15 + 8 unequal charges on the sphere S² with the logarithmic repulsion −ln r

23 classical particles lie on the unit sphere in ℝ³: 15 of kind A with charge q = 1 and 8 of kind B with charge q = 3. A pair at chord distance r has the energy qq′ times −ln r. Enclose the lowest total energy E₀.

Bounds are rounded outwards (lower ones down, upper ones up). Unless stated otherwise, gaps come from the printed bounds, and shares of the gap are rounded so that they add up.

With t = x·y = 1 − r²/2, two unit charges have f(t) = −½ ln(2 − 2t). The zonal polynomials of S² are P₁ = t, P₂ = (3t² − 1)/2, P₃ = (5t³ − 3t)/2, P₄ = (35t⁴ − 30t² + 3)/8, … By the addition theorem, Σ_ij z_i z_j P_k(t_ij) ≥ 0 for any weights z.

First take z = q. Then any h = Σ c_k P_k ≤ f with c₁, c₂, … ≥ 0 gives E₀ ≥ [1521c₀ − 87h(1)]/2, as Σq = 39 and Σq² = 87. That is the Delsarte–Yudin problem for M = 507/29 ≈ 17.483 equal particles. If their low multipoles vanished, a particle's partners would have Σ t^j = M⟨t^j⟩ − 1, with the uniform average ⟨t^j⟩, that is −1, 4.8276, −1, 2.4966, −1, 1.4975, … The best h of degree m touches f at the nodes t of their Gauss or Radau rule, with weights w, and proves 43.5 Σ w f. The table uses the unrounded t and w.
m | t (w) | f(t) | lower bound
1 | −0.061 (16.48) | −0.3760 | −269.7
2 | −1 (4.07), 0.247 (12.41) | −0.6931, −0.2046 | −233.2
3 | −0.612 (8.03), 0.464 (8.45) | −0.5853, −0.03497 | −217.44
4 | −1 (1.74), −0.362 (8.11), 0.553 (6.64) | −0.6931, −0.5010, 0.05579 | −212.93
5 | −0.811 (4.08), −0.145 (6.9), 0.602 (5.5) | −0.6436, −0.4142, 0.1146 | −211.26
6 | −1 (0.65), −0.718 (4.18), −0.090 (6.36), 0.611 (5.28) | −0.6931, −0.6170, −0.3896, 0.1250 | −211.08

A single h touches f at the same t for all pairs, whatever their charges. Instead give pairs of the kinds a and b their own h_ab = c_ab + Σ G_k[a, b] P_k ≤ f. If the matrices G_k are positive semidefinite, each multipole term T_k = ½ Σ_ij q_i q_j G_k[a_i, a_j] P_k(t_ij) is nonnegative, and E is a constant plus Σ_pairs qq′(f − h_ab) + Σ T_k. A certificate of degree 4, checked in interval arithmetic, is
h_AA = −0.23002 + 0.6697 P₁ + 0.2922 P₂ + 0.1448 P₃ + 0.0591 P₄
h_AB = −0.23325 + 0.6457 P₁ + 0.2617 P₂ + 0.11 P₃ + 0.0341 P₄
h_BB = −0.24005 + 0.6226 P₁ + 0.2344 P₂ + 0.0846 P₃ + 0.0197 P₄
The G_k pass an exact positivity test, with determinants 2.7×10⁻⁵, 4.8×10⁻⁶, 0.00015, 1.5×10⁻⁶. The constant is qq′c_ab for each pair, less ½q² Σ_k G_k[a, a] for each particle:
E₀ ≥ 105 × (−0.23002) + 360 × (−0.23325) + 252 × (−0.24005) − 7.5 × 1.1658 − 36 × 0.9613 = −211.965.

Semidefinite programs give the best certificates. The middle columns are the dual optimum's nearest shell with at least 0.05 partners, as t (partners), and are uncertified.
degree | A around A | A around B | B around B | lower bound | seconds
1 | 0.007 (14) | −0.048 (15) | −0.106 (7) | −269.4 | 0.07
2 | 0.341 (11.32) | 0.264 (10.75) | 0.179 (5.51) | −232.8 | 0.1
4 | 0.687 (6.97) | 0.567 (4.82) | 0.438 (3.64) | −211.93 | 0.2
6 | 0.8 (3.94) | 0.626 (4.35) | 0.451 (3.19) | −209.283 | 0.3
8 | 0.819 (2.66) | 0.655 (4.71) | 0.453 (2.53) | −208.859 | 0.4
13 | 0.82 (2.54) | 0.666 (4.4) | 0.476 (2.23) | −208.7178 | 0.8
22 | 0.821 (2.12) | 0.667 (4.95) | 0.476 (1.83) | −208.7156 | 1.6

The best of 800 numerical descents (point group C1) has its nearest pairs in these ranges (up to four in a row).
pairs | t (partners) | energy of all such pairs
A around A | 0.86 to 0.73 (2.93), 0.52 to 0.23 (2.67), 0.13 (0.13), 0.02 to −0.25 (2.8) | −24.7065
A around B | 0.71 to 0.57 (3.88), 0.38 to −0.4 (7.88), −0.47 to −0.99 (3.25) | −96.5294
B around B | 0.5 to 0.42 (2.5), 0.07 (0.25), −0.01 to −0.02 (0.5), −0.1 to −0.11 (0.5) | −87.3991
So −208.7156 ≤ E₀ ≤ −208.6350. Relative to the correlation energy (the 70.15 saved over random positions), the gap is 3.5% with a single h of degree 6, and with matrices 87% at degree 1, 34% at 2, 4.7% at 4, 0.92% at 6, 0.32% at 8, 0.12% at 13 and 0.11% at 22.

From unrounded values, the last gap comes from f − h on AB pairs (23%), f − h on AA pairs (15%), T₇ (12%), T₉ (11%) and other terms, each no larger (39% in all). In the degree-22 certificate, the top eigenvectors of G₁, G₂, …, times the charges, weight a B 2.84, 2.53, 2.09, 1.54, 0.9, 0.21, −0.49 times as much as an A, against the charge ratio 3.